Closed-walk bounds for the Kitaev model on a modulated star lattice, K = (2, 1, 3)

Spins 1/2, with their three Pauli matrices Γ, sit on an infinite star lattice with a periodic pattern of couplings. Its 2D cell has six sites (A1 to A3, B1 to B3), and B2(0,1) is B2 shifted by (0,1) cells. Each cell's nine bonds form three symmetry classes:
class 1, K₁ = 2: A1–A2, A1–A3, A2–A3 (making triangles)
class 2, K₂ = 1: B1–B2, B1–B3, B2–B3 (making triangles)
class 3, K₃ = 3: A1–B1, A2–B2(0,1), A3–B3(1,0) (making dimers)
A site uses a different Γ for each of its bonds in H = Σ K ΓᵢΓⱼ. Bound the ground-state energy per site, e, without assuming a flux sector.

Bounds are rounded outwards (lower ones down, upper ones up). Gaps come from the printed bounds.

Kitaev's mapping turns H into free Majorana fermions with conserved bond signs uᵢⱼ = −uⱼᵢ = ±1. For the best signs, e = −⟨|ε|⟩/2, averaged over the eigenvalues ε of Mᵢⱼ = iKuᵢⱼ. Row sums show |ε| ≤ 7. The moments μₙ = ⟨εⁿ⟩ count closed walks, and odd loops cancel against their reverses. Let w₁, w₂, w₃, w₄, w₅ be the mean product of iu around these loops, from −1 (π flux) to 1:
w₁: A1–A3–B3(1,0)–B2(1,0)–A2(1,−1)–A1(1,−1)–B1(1,−1)–B3(1,−1)–A3(0,−1)–A2(0,−1)–B2–B1, one dodecagon a cell
w₂: A1–A2–B2(0,1)–B1(0,1)–A1(0,1)–A3(0,1)–B3(1,1)–B2(1,1)–A2(1,0)–A3(1,0)–A1(1,0)–B1(1,0)–B3(1,0)–A3, three 14-site loops a cell
w₃: A1–A2–A3–B3(1,0)–B2(1,0)–A2(1,−1)–A1(1,−1)–B1(1,−1)–B3(1,−1)–A3(0,−1)–A2(0,−1)–B2–B3–B1, six 14-site loops a cell
w₄: A1–A2–A3–B3(1,0)–B2(1,0)–A2(1,−1)–A1(1,−1)–B1(1,−1)–B2(1,−1)–B3(1,−1)–A3(0,−1)–A2(0,−1)–B2–B1, three 14-site loops a cell
w₅: A1–A3–B3(1,0)–B1(1,0)–B2(1,0)–A2(1,−1)–A1(1,−1)–B1(1,−1)–B3(1,−1)–A3(0,−1)–A2(0,−1)–B2–B3–B1, three 14-site loops a cell
With ΣK² = 17 at A1 and 11 at B1,
  μ₂ = 14
  μ₄ = 312
  μ₆ = 8145
  μ₈ = 225936
  μ₁₀ = 6439014
  μ₁₂ = 186144561 + 23328w₁
  μ₁₄ = 5430078486 + 2694384w₁ + 326592w₂ + 326592w₃ + 163296w₄ + 81648w₅
  μ₁₆ = 159467292000 + 192316032w₁ + 43670016w₂ + 43670016w₃ + 21835008w₄ + 10917504w₅ + 2052864v
where −1 ≤ v ≤ 1 averages the 15 further loops a cell that 16 steps can trace.

Cauchy–Schwarz gives e ≥ −√μ₂/2 ≥ −1.8709. An even polynomial that touches t = |ε| from above at 2 and 5 uses more:
  5900 + 2211t² − 68t⁴ + t⁶ − 6860t = (t − 2)²(t − 5)²(59 + 14t + t²) ≥ 0.
Averaging gives 6860⟨|ε|⟩ ≤ 23783 for any flux. So e ≥ −23783/13720 > −1.7335.

For a trial sector, take u = 1 along each bond as listed, but −1 on A3–B3(1,0), repeated in every cell. Then w₁ = −1, w₂ = 1, w₃ = 1, w₄ = 1 and w₅ = 1, and this sector has μ₄ = 312 and μ₆ = 8145. Hölder's inequality gives e ≤ −√(μ₂³/μ₄)/2 ≤ −1.4828, and polynomials under |ε| of degree 8, 12, 16, 20 and 60 give −1.6454, −1.6755, −1.6972, −1.7008 and −1.7054. An uncertified band sum is −1.7055.

Any even polynomial above |ε| on [0, 7] bounds e from below once every loop is given its worst flux. A linear program picks one of each degree, and Sturm's theorem checks it. The last two columns describe the uncertified optimum.
degree | loop types | e ≥ | relative gap to −1.7054 | touches at t | w₁, w₂, w₃, w₄
2 | 0 | −1.8709 | 9.7% | 3.7 | –
4 | 0 | −1.7959 | 5.3% | 3.3, 7.0 | –
6 | 0 | −1.7284 | 1.3% | 2.3, 5.2 | –
8 | 0 | −1.7232 | 1.0% | 2.2, 5.1, 7.0 | –
10 | 0 | −1.7111 | 0.33% | 1.7, 3.6, 5.4 | –
12 | 1 | −1.7095 | 0.24% | 1.6, 3.5, 5.4, 7.0 | −1
14 | 5 | −1.7077 | 0.13% | 1.5, 3.2, 5.0, 5.5 | −1, 1, 1, 1
16 | 9 | −1.7075 | 0.12% | 1.5, 3.2, 4.9, 5.5, 7.0 | −1, 1, 1, 1
18 | 10 | −1.7067 | 0.076% | 1.4, 2.6, 3.5, 5.2, 5.6 | −1, 1, 1, 1
20 | 11 | −1.7065 | 0.065% | 1.4, 2.4, 3.5, 5.2, 5.6, 7.0 | −1, 1, 1, 1

The best lower bound is the table's entry for degree 20, from a separate polynomial that isn't printed. So −1.7065 ≤ e ≤ −1.7054. At degree 20, and using that two loops' signs can fix a third's, w₁ ≥ 0.74 would force e ≥ −1.7053, so over 13% of those dodecagons have π flux. Only w₁, w₂ and w₃ were tested in this way.